Bounds on the spin states of a triangle of two-orbital ions with three electrons

The cluster has six orbitals and three electrons, with model parameters in eV:
- ions A, B and C: orbitals a and b at ε = 0, with b raised by 0.5; U = 2.5, J = 0.5
Each atom has Σ εᵢnᵢ + U Σ nᵢ↑nᵢ↓, plus Kanamori's (U − 5J/2)nᵢnⱼ − 2J Sᵢ·Sⱼ + J(c†ᵢ↑c†ᵢ↓cⱼ↓cⱼ↑ + h.c.) for each pair of its orbitals. The hopping −t Σσ (c†ᵢσ cⱼσ + h.c.) has t = 0.6 for A(a)–B(a), B(a)–C(a) and A(a)–C(a); t = 0.3 for A(b)–B(b), B(b)–C(b) and A(b)–C(b).

E(S) is this finite model's lowest energy with total spin S. Which spin is lowest, and how much of the Hilbert space does a proof need?

Bounds are rounded outwards (lower ones down, upper ones up, after a tiny safety margin that can shift even round values). Differences and percentages come from the printed numbers.

Write n(s) for an atom with n electrons and spin s. The atomic multiplets used below are
- A, B and C: 0(0) at 0; 1(1/2) at 0 and 0.5; 2(1) at 1.5; 2(0) at 2.293, 2.5 and 3.707; 3(1/2) at 5.5

Sort the states of spin S into classes by the multiplet on each atom, merging classes that differ by a symmetry of the bond pattern. If a state's parts have lengths xₖ, then ⟨H⟩ ≥ Σ fₖxₖ² − 2Σ τₖₗxₖxₗ, where fₖ is class k's atomic energy and τₖₗ, for l < k, is the norm of the hopping between two classes. So this comparison matrix's lowest eigenvalue bounds E(S) from below. H also conserves the parity of the electron count in each of {A(a), B(a), C(a)} and {A(b), B(b), C(b)}, so each parity sector can have its own matrix, and E(S) is at least the least of their bounds. Numerically a lowest state lies in (even, odd) for S = 1/2 and 3/2. There the matrix has seven classes for S = 1/2 and three classes for S = 3/2. Hopping within a class lowers f by the amount shown.

class | A B C | f | τ to earlier rows, S = 1/2 | τ to earlier rows, S = 3/2 | x² at the bound, S = 1/2 | true weight
1 | 1(1/2) 1(1/2) 1(1/2) | 0.5 | – | – | 0.456 | 0.456
2 | 1(1/2) 1(1/2) 1(1/2) | 1.5 | – | – | 0.003 | <10⁻⁵
3 | 2(1) 1(1/2) 0(0) | 1.5 | 1.10 to 1, 0.750 within | 1.12 to 1, 0.794 within | 0.297 | 0.342
4 | 2(0) 1(1/2) 0(0) | 2.5 | 1.01 to 1, 0.260 to 3, 0.687 within | no such state | 0.102 | 0.058
5 | 2(0) 1(1/2) 0(0) | 2.793 | 1.11 to 1, 0.281 to 2, 0.679 to 3, 0.392 to 4, 0.324 within | no such state | 0.111 | 0.115
6 | 2(0) 1(1/2) 0(0) | 4.207 | 0.459 to 1, 0.679 to 2, 0.281 to 3, 0.162 to 4, 0.106 to 5, 0.482 within | no such state | 0.014 | 0.011
7 | 3(1/2) 0(0) 0(0) | 5.5 | 1.04 to 3, 0.600 to 4, 0.392 to 5, 0.162 to 6 | no such state | 0.017 | 0.018

With their entries unrounded, the matrices' lowest eigenvalues are at least −1.494 and −0.525. Next, keep all states below a cut in f. Alone they give an upper bound. Keeping their coupling to the rest, whose own block is replaced by floors from its comparison matrix, gives a lower bound. For S = 1/2 the cuts keep 8, 46 and 67 of 70 states. The last row is a verified diagonalization, and the others took 0.1 s in all.

method | E(1/2) | E(3/2)
classes by charge alone | ≥ −1.663 | ≥ −0.824
classes by multiplet | ≥ −1.494 | ≥ −0.525
classes by multiplet and parity | ≥ −1.494 | ≥ −0.525
cut at 1 eV | [−1.494, 0.001] | [−0.525, 0.001]
cut at 3 eV | [−1.315, −1.133] | [−0.206, −0.205]
cut at 6 eV | [−1.310, −1.309] | [−0.206, −0.205]
all states | [−1.3093, −1.3092] | [−0.2059, −0.2058]

For S = 1/2 the multiplet bound in the sector shown misses the last row's upper end by 0.1848 eV, or 14% of |E(1/2)|, which measures the gain from hopping. Making the true state's couplings between classes all negative changes nothing, so the slack comes from its parts not attaining the norms and floors. The ground state is a doublet, and the quartet is 1103.3 to 1103.5 meV higher. Given its upper bound, the rows down to classes by charge alone already exclude the other spin shown.

With every hopping scaled, the bound by multiplet and parity and a numerical eigenvector give these brackets.

factor | E(1/2) | E(3/2) | width/|E(1/2)|
0.25 | [−0.0612, −0.0549] | [−0.00001, 0.00001] | 11%
0.5 | [−0.260, −0.212] | [−0.00001, 0.00001] | 23%
1.5 | [−2.984, −2.685] | [−1.282, −0.749] | 11%
2 | [−4.524, −4.112] | [−2.058, −1.388] | 10%